Low levels of the Yukawa (Debye–Hückel) potential in four dimensions, bounded by tangent power laws

In the continuum in four dimensions, H = −½∇² + V(r) in atomic units, with V(r) = −e^(−0.05r)/r. A level (n,ℓ) has n radial nodes and angular momentum ℓ. Bound (0,0), (0,1), (1,0), (0,2), (1,1), (2,0), (2,1) and (3,0), with errors relative to each level's binding energy.

Bounds are rounded outwards (lower ones down, upper ones up). Errors and gaps come from the printed numbers.

Here V′ = (1/r + 0.05)e^(−0.05r)/r is positive, and V″ = −(2/r² + 0.1/r + 0.0025)e^(−0.05r)/r. If V is a convex function of h(r), each tangent c + a h lies below V and bounds every level from below, by min–max. Concavity gives upper bounds. Any contact radius t is valid. The tables round the best t, and give the tangent's a and c, the level in the potential a h, and the bound that results. Errors are measured from the middle of the node count's intervals, in the last table.

For h = −1/r, rV″ + 2V′ = −0.0025e^(−0.05r) is negative, so V is concave in h. Then a = (1 + 0.05t)e^(−0.05t) and c = 0.05e^(−0.05t). The Coulomb levels give E ≤ c − 0.5a²/N², with N = n + ℓ + 1.5. This is best where t³V′ = (t + 0.05t²)e^(−0.05t) equals N².
level | N | t | a | c | level of a h | upper | error
(0,0) | 1.5 | 2.3 | 0.9938733 | 0.0445683 | −0.2195076 | −0.17493 | 0.48%
(0,1) | 2.5 | 6.5 | 0.95735 | 0.03613 | −0.07332 | −0.0371 | 3.3%
(1,0) | 2.5 | 6.5 | 0.95735 | 0.03613 | −0.07332 | −0.0371 | 6.7%
(0,2) | 3.5 | 14.7 | 0.83194 | 0.023975 | −0.028250 | −0.00427 | 23%
(1,1) | 3.5 | 14.7 | 0.83194 | 0.023975 | −0.028250 | −0.00427 | 42%
(2,0) | 3.5 | 14.7 | 0.83194 | 0.023975 | −0.028250 | −0.00427 | 49%
No tangent was found that puts (2,1) or (3,0) appreciably below the threshold.

From below, V ≥ −1/r gives E ≥ −0.5/N²: −0.223 for (0,0), −0.0800 for (0,1), −0.0800 for (1,0), −0.0409 for (0,2), −0.0409 for (1,1), −0.0409 for (2,0), −0.0247 for (2,1) and −0.0247 for (3,0).

A validated node count gives the true levels. They are shown with the gap between the best bounds above (or the threshold, for want of an upper one), the uncertified mean radius, and the local power 1 + rV″/V′ there:
level | E between | envelope gap | ⟨r⟩ | power
(0,0) | −0.175766 and −0.175765 | 27% | 3.03 | −1.02
(0,1) | −0.03836 and −0.03835 | 112% | 7.95 | −1.11
(1,0) | −0.03976 and −0.03975 | 108% | 9.49 | −1.15
(0,2) | −0.005578 and −0.005577 | 657% | 17.6 | −1.41
(1,1) | −0.007330 and −0.007329 | 500% | 20.2 | −1.51
(2,0) | −0.008324 and −0.008323 | 440% | 21.6 | −1.56
(2,1) | −0.00009798 and −0.00009797 | 25200% | 62.3 | −3.36
(3,0) | −0.0005399 and −0.0005398 | 4580% | 53.6 | −2.95

Of the seven steps between these levels in order of energy, the envelopes prove (0,0) < (1,0).